Certifying the spin gap of a C₁₂H₁₂ non-Kekulé diradical with one octagon in the Pariser–Parr–Pople model

The molecule is C₁₂H₁₂, with the SMILES [CH2]C1=CC=CC(=C)C([CH2])=CC1=C. Its 12 carbons, numbered in that order, have one π orbital each, and the 12 bonds are 1–2–…–7, 8–9, 10–11–12, 2–11, 6–8 and 8–10. The Hamiltonian is H = −t Σ hᵢⱼ + U Σ nᵢ↑nᵢ↓ + Σ Vᵢⱼ(nᵢ − 1)(nⱼ − 1), where hᵢⱼ = Σσ (c†ᵢσ cⱼσ + h.c.) hops along a bond. Here t = 2.4 eV and U = 11.26 eV. The geometry is idealized as flat, with bonds of 1.4 Å, regular rings and radial bonds from the rings. The last sum has each pair of atoms once. At r Å apart, Vᵢⱼ is Ohno's form U/√(1 + (Ur/14.4)²) rounded to 0.01 eV, which at the shortest distances gives 7.59 eV at 1.40 Å, 5.42 eV at 2.33 Å and 5.17 eV at 2.472 Å.

For 12 π electrons in this finite lattice model, E(S) is the lowest energy with total spin S. Which spin lies lowest, and by how much?

Bounds are rounded outwards (lower ones down, upper ones up). Gaps and ratios come from the rounded numbers.

The Hückel levels are ±5.4126, ±4.4346, ±3.7397, ±1.8369, ±1.6729 and 0 (twice) eV, so 12 free electrons leave an open shell, with two in the two orbitals at 0 eV. That level is spanned by |1⟩ − |3⟩ + |5⟩ − |7⟩ and |9⟩ − |10⟩ + |12⟩, which share no atom. Atoms 1, 3, 5, 7, 8 and 11 form one sublattice, against six in the other, so Ovchinnikov's rule suggests S = 0. The table has the first four of the seven possible spins.

S | multiplets | free electrons | E(S) ≤ (Lanczos vector)
0 | 226,512 | −34.19 | −24.288
1 | 382,239 | −34.19 | −24.176
2 | 196,625 | −30.85 | −21.845
3 | 44,044 | −27.17 | −19.159

The trial states suggest Δ = E(1) − E(0) ≈ 0.112 eV, but a positive lower bound on Δ needs a lower bound on E(1) above −24.288 eV. We minimize ⟨H⟩ over moments for which ⟨A†B⟩ is a positive semidefinite matrix, and verify the dual solution in interval arithmetic. The sector enters as ⟨A†Z⟩ = 0 for Z = Σnᵢ − 12 and the total Sᶻ − S and S⁺, which annihilate a multiplet's top state. Moments are averaged over particle–hole conjugation and the symmetry (1↔7, 2↔6, 3↔5, 8↔11, 9↔12). Rung 0 draws A and B from 1, cᵢσ, nᵢ, nᵢ↑nᵢ↓, cᵢ↑cᵢ↓ and the spins Sᵢ, and each later rung adds a family, all together with adjoints, spin-rotated images and i ↔ j.

rung | added | moments | seconds | E(0) ≥ | E(1) ≥ | Δ ≥ | Δ ≤
0 | – | 169 and 297 | 0.2 | −34.194 | −34.194 | −9.906 | 10.018
1 | nᵢ↓cᵢ↑ on the 12 atoms | 218 and 400 | 0.2 | −29.342 | −28.801 | −4.513 | 5.166
2 | c†ᵢσ cⱼσ′ and cᵢσ cⱼσ′ on the 12 bonds | 467 and 979 | 1.7 | −26.312 | −25.824 | −1.536 | 2.136
3 | Sᶻᵢcⱼ↑ + S⁻ᵢcⱼ↓ on the 12 bonds | 637 and 1325 | 3.0 | −25.524 | −25.352 | −1.064 | 1.348
4 | nᵢcⱼ↑ on the 12 bonds | 907 and 1878 | 8.3 | −25.286 | −25.071 | −0.783 | 1.110
5 | c†ⱼ↓cᵢ↑cᵢ↓ on the 12 bonds | 1277 and 2631 | 19 | −25.202 | −24.964 | −0.676 | 1.026

No rung proves Δ > 0: the last leaves 0.788 eV between the bounds on E(1), which is 7.0 times the expected gap. The differences of each rung's two lower bounds, 0.541, 0.488, 0.172, 0.215 and 0.238 eV from rung 1 on, are only estimates. At rung 4, a rotation-invariant mixture with only ⟨S²⟩ ≥ 2 has 907 moments and gives E(1) ≥ −25.286 eV, a loss of 0.215 eV. Keeping Sᶻ = 1 but dropping the condition on S⁺ gives −25.074 eV, a loss of 0.003 eV.

Some uncertified moments at rung 5, beside the symmetry-averaged trial states', are:

moment | S = 0, optimum | S = 0, trial | S = 1, optimum | S = 1, trial
⟨Sᶻ₁⟩ | 0.000 | 0.000 | 0.154 | 0.142
⟨Sᶻ₂⟩ | 0.000 | 0.000 | −0.019 | −0.038
⟨Sᶻ₃⟩ | 0.000 | 0.000 | 0.128 | 0.177
⟨Sᶻ₄⟩ | 0.000 | 0.000 | −0.028 | −0.066
⟨Sᶻ₈⟩ | 0.000 | 0.000 | −0.031 | −0.049
⟨Sᶻ₉⟩ | 0.000 | 0.000 | 0.193 | 0.191
⟨Sᶻ₁₀⟩ | 0.000 | 0.000 | 0.179 | 0.218
⟨h₁₂⟩ | 1.373 | 1.464 | 1.368 | 1.488
⟨h₂₃⟩ | 0.999 | 0.918 | 0.993 | 0.912
⟨h₂,₁₁⟩ | 0.754 | 0.658 | 0.736 | 0.620
⟨h₃₄⟩ | 1.238 | 1.240 | 1.235 | 1.239
⟨h₈₉⟩ | 1.340 | 1.406 | 1.340 | 1.423
⟨h₈,₁₀⟩ | 1.045 | 1.001 | 1.038 | 1.002
electrons per orbital at −1.8369 | 1.880 | 1.858 | 1.847 | 1.869
electrons per orbital at −1.6729 | 1.841 | 1.843 | 1.815 | 1.853
electrons per orbital at 0.0000 | 1.000 | 1.000 | 1.000 | 1.000
electrons per orbital at 1.6729 | 0.159 | 0.157 | 0.185 | 0.147

For the plain Hubbard model on the same graph, in units of t, the first rungs give these lower bounds on Δ.

model | E(0) ≤ | E(1) ≤ | difference | rung 1 | rung 2 | rung 3 | rung 4
Hubbard, U = 1t | −11.647 | −11.630 | 0.017 | −0.161 | −0.160 | −0.063 | −0.051
Hubbard, U = 2t | −9.540 | −9.496 | 0.044 | −0.475 | −0.464 | −0.165 | −0.145
Hubbard, U = 4t | −6.604 | −6.536 | 0.068 | −0.930 | −0.858 | −0.308 | −0.282